Cluster expansion of a lattice gas on the pyrochlore lattice: how to share the energy among clusters

The infinite pyrochlore lattice has sites (0,0,0), (1,1,0), (1,0,1), (0,1,1), repeated with periods (2,2,0), (2,0,2) and (0,2,2), with metric R² = x² + y² + z². Each site has an occupation n = 0 or 1, and H = Σ V nᵢnⱼ + Σ W nᵢnⱼnₖ + Σ Y nᵢnⱼnₖnₗ − Σ μ nᵢ, counting each pair once, with couplings labelled by symmetry class. W acts on every image of the equilateral triangle (0,0,0), (1,1,0), (1,0,1) (2 per site). Y acts on every image of the regular tetrahedron (0,0,0), (1,1,0), (1,0,1), (0,1,1) (1/2 per site).

class | R² | example | pairs per site
1 | 2 | (0,0,0) to (1,1,0) | 3
2 | 6 | (0,0,0) to (2,−1,1) | 6

Bound the ground-state energy per site, E₀, for (V₁, V₂, W, Y, μ) = (3, 2, 1, 1, 14), (4, 1, −2, −1, 18) and (5, 3, 2, −2, 28).

With spatial averages θ = ⟨n⟩, P = ⟨nᵢnⱼ⟩, T = ⟨nᵢnⱼnₖ⟩ and U = ⟨nᵢnⱼnₖnₗ⟩, the energy per site is E = 3V₁P₁ + 6V₂P₂ + 2WT + (1/2)YU − μθ. If a cluster's energy ε averages to E over its symmetry images, then E₀ ≥ min ε. Equal shares divide each coefficient by the number of such terms in the cluster. Optimized shares, from a linear program, move weight between terms that are congruent under the lattice's symmetries. Consistent marginals also allow differences of congruent products that are not in H, which average to zero too. Every bound is checked exactly on all states. The clusters need not be nested, and a site's letter also stands for its value.

sites | cluster | terms in θ, P₁, P₂, T, U | states up to symmetry
7 | a (2,1,−1), b (1,2,−1), c (0,0,0), d (1,1,0), e (2,2,0), f (1,0,1), g (0,1,1) | 7, 12, 6, 8, 2 | 26
8 | a (2,1,−1), b (0,0,0), c (1,1,0), d (2,2,0), e (2,−1,1), f (1,0,1), g (0,1,1), k (2,0,2) | 8, 12, 8, 6, 1 | 84
10 | a (2,1,−1), b (1,2,−1), c (0,0,0), d (1,1,0), e (2,2,0), f (2,−1,1), g (1,0,1), k (0,1,1), l (1,−1,2), m (2,0,2) | 10, 18, 12, 12, 3 | 312
13 | a (0,−2,−2), b (−2,0,−2), c (0,−1,−1), d (−1,0,−1), e (−2,−2,0), f (−1,−1,0), g (0,0,0), k (1,1,0), l (2,2,0), m (1,0,1), o (0,1,1), p (2,0,2), r (0,2,2) | 13, 18, 18, 8, 2 | 860

The 7-site cluster can be checked by hand. The table below lists its states up to symmetry, with their sums of the terms in θ, P₁, P₂, T, U, and their energies.
For (3, 2, 1, 1, 14), equal shares for (θ, P₁, P₂, T, U) are (−2, 3/4, 2, 1/4, 1/4), which gives ε₁ ≥ −9/2. Adding (2/17)(a + b + c + e + f + g) − (12/17)d − (41/68)(ab + ae + be + cf + cg + fg) + (41/68)(ad + bd + cd + de + df + dg) − (27/68)(abd + ade + bde + cdf + cdg + dfg) + (81/68)(abe + cfg), which averages to 0, gives ε₁′ ≥ −64/17.
For (4, 1, −2, −1, 18), equal shares are (−18/7, 1, 1, −1/2, −1/4), which gives ε₂ ≥ −183/28. Adding −(31/252)(a + b + c + e + f + g) + (31/42)d + (11/36)(ab + ae + be + cf + cg + fg) − (11/36)(ad + bd + cd + de + df + dg) + (1/36)(abd + ade + bde + cdf + cdg + dfg) − (1/12)(abe + cfg), which averages to 0, gives ε₂′ ≥ −37/6.
For (5, 3, 2, −2, 28), equal shares are (−4, 5/4, 3, 1/2, −1/2), which gives ε₃ ≥ −19/2. Adding −(1/4)(a + b + c + e + f + g) + (3/2)d, which averages to 0, gives ε₃′ ≥ −17/2.

abcdefg | sums of its terms | 4ε₁ | 68ε₁′ | 28ε₂ | 36ε₂′ | 4ε₃ | 4ε₃′
0000000 | 0, 0, 0, 0, 0 | 0 | 0 | 0 | 0 | 0 | 0
0000001 | 1, 0, 0, 0, 0 | −8 | −128 | −72 | −97 | −16 | −17
0000011 | 2, 1, 0, 0, 0 | −13 | −246 | −116 | −147 | −27 | −29
0000101 | 2, 0, 1, 0, 0 | −8 | −120 | −116 | −158 | −20 | −22
0000111 | 3, 1, 2, 0, 0 | −5 | −102 | −132 | −172 | −19 | −22
0001000 | 1, 0, 0, 0, 0 | −8 | −184 | −72 | −66 | −16 | −10
0001001 | 2, 1, 0, 0, 0 | −13 | −220 | −116 | −138 | −27 | −22
0001011 | 3, 3, 0, 1, 0 | −14 | −256 | −146 | −180 | −31 | −27
0001101 | 3, 2, 1, 0, 0 | −10 | −120 | −132 | −174 | −26 | −22
0001111 | 4, 4, 2, 1, 0 | −3 | −20 | −134 | −180 | −18 | −15
0010011 | 3, 3, 0, 1, 0 | −14 | −256 | −146 | −171 | −31 | −34
0010100 | 2, 0, 0, 0, 0 | −16 | −256 | −144 | −194 | −32 | −34
0010101 | 3, 1, 1, 0, 0 | −13 | −238 | −160 | −208 | −31 | −34
0010111 | 4, 3, 2, 1, 0 | −6 | −112 | −162 | −196 | −23 | −27
0011011 | 4, 6, 0, 4, 1 | −9 | −177 | −183 | −222 | −28 | −25
0011100 | 3, 2, 0, 0, 0 | −18 | −256 | −160 | −210 | −38 | −34
0011101 | 4, 4, 1, 1, 0 | −11 | −156 | −162 | −216 | −30 | −27
0011111 | 5, 7, 2, 4, 1 | 2 | 59 | −171 | −222 | −15 | −13
0100111 | 4, 2, 3, 0, 0 | −2 | −84 | −148 | −186 | −18 | −22
0101111 | 5, 6, 3, 2, 0 | 4 | 80 | −136 | −186 | −10 | −8
0110110 | 4, 2, 2, 0, 0 | −10 | −220 | −176 | −222 | −30 | −34
0110111 | 5, 4, 4, 1, 0 | 5 | 42 | −150 | −174 | −10 | −15
0111110 | 5, 6, 2, 2, 0 | −4 | −56 | −164 | −222 | −22 | −20
0111111 | 6, 9, 4, 5, 1 | 17 | 295 | −145 | −192 | 5 | 6
1110111 | 6, 6, 6, 2, 0 | 20 | 304 | −124 | −126 | 10 | 4
1111111 | 7, 12, 6, 8, 2 | 38 | 646 | −126 | −162 | 32 | 32

For (3, 2, 1, 1, 14), take particles only where z ≡ 0 mod 3 (12-site cell, space group I4₁/amd). Its moments (θ, P₁, P₂, T, U) are (1/3, 1/9, 0, 0, 0), so E₀ ≤ −11/3. The table gives a lowest state of each cluster under equal shares, and its lower bounds. Gaps, in brackets, are relative to the ordering energy (a uniformly random configuration’s energy minus this one’s), −47/32 + 11/3 = 211/96. An entry “same” repeats the bound to its left.

sites | lowest state | equal | optimized | marginals
7 | 0011100 | −9/2 (38%) | −64/17 (4.5%) | same
8 | 10011001 | −11/2 (83%) | −27/7 (8.7%) | −64/17 (4.5%)
10 | 1100110011 | −76/15 (64%) | −64/17 (4.5%) | same
13 | 1100101010011 | −98/13 (176%) | −64/17 (4.5%) | same

So −64/17 ≤ E₀ ≤ −11/3. On 7 sites equal shares pick 0011100, which, averaged over the cluster's symmetries, gives ⟨ad⟩ = 1/3 but ⟨ab⟩ = 0, although these are congruent. On 8 sites optimized shares still allow 00001110 (2/7), 00100100 (1/7), 01010011 (1/7), 01010101 (2/7) and 10011001 (1/7), which give ⟨abg⟩ = 1/14 but ⟨abd⟩ = 0.

For (4, 1, −2, −1, 18), take vacancies only where z ≡ 0 mod 3 (12-site cell, space group I4₁/amd). Its moments are (2/3, 4/9, 1/3, 1/3, 1/3), so E₀ ≤ −37/6. Gaps, in brackets, are relative to the ordering energy, −161/32 + 37/6 = 109/96.

sites | lowest state | equal | optimized | marginals
7 | 0011011 | −183/28 (33%) | −37/6 | same
8 | 10011011 | −31/4 (139%) | −87/14 (4.2%) | −37/6
10 | 1100110011 | −112/15 (114%) | −37/6 | same
13 | 1100101010011 | −126/13 (311%) | −37/6 | same

So E₀ = −37/6. On 7 sites equal shares pick 0011011, which gives ⟨d⟩ = 1 but ⟨a⟩ = 1/2. On 8 sites optimized shares still allow 00110101 (1/7), 01010101 (2/7), 01011101 (2/7), 01100110 (1/7) and 11011011 (1/7), which give ⟨abcg⟩ = 0 but ⟨abcd⟩ = 1/14.

For (5, 3, 2, −2, 28), take particles only where z ≡ 1 mod 2 (4-site cell, space group Imma). Its moments are (1/2, 1/6, 1/6, 0, 0), so E₀ ≤ −17/2. Gaps, in brackets, are relative to the ordering energy, −85/16 + 17/2 = 51/16.

sites | lowest state | equal | optimized | marginals
7 | 0011100 | −19/2 (31%) | −17/2 | same
8 | 10011001 | −23/2 (94%) | −60/7 (2.2%) | −17/2
10 | 1100110011 | −167/15 (83%) | −17/2 | same
13 | 1100101010011 | −196/13 (206%) | −17/2 | same

So E₀ = −17/2. On 8 sites optimized shares still allow 00001110 (2/7), 00100100 (1/7), 01010011 (1/7), 01010101 (2/7) and 10011001 (1/7), which give ⟨afg⟩ = 1/14 but ⟨abd⟩ = 0.

The linear programs for the two largest clusters took 0.2 s on 10 sites and 0.3 s on 13 sites.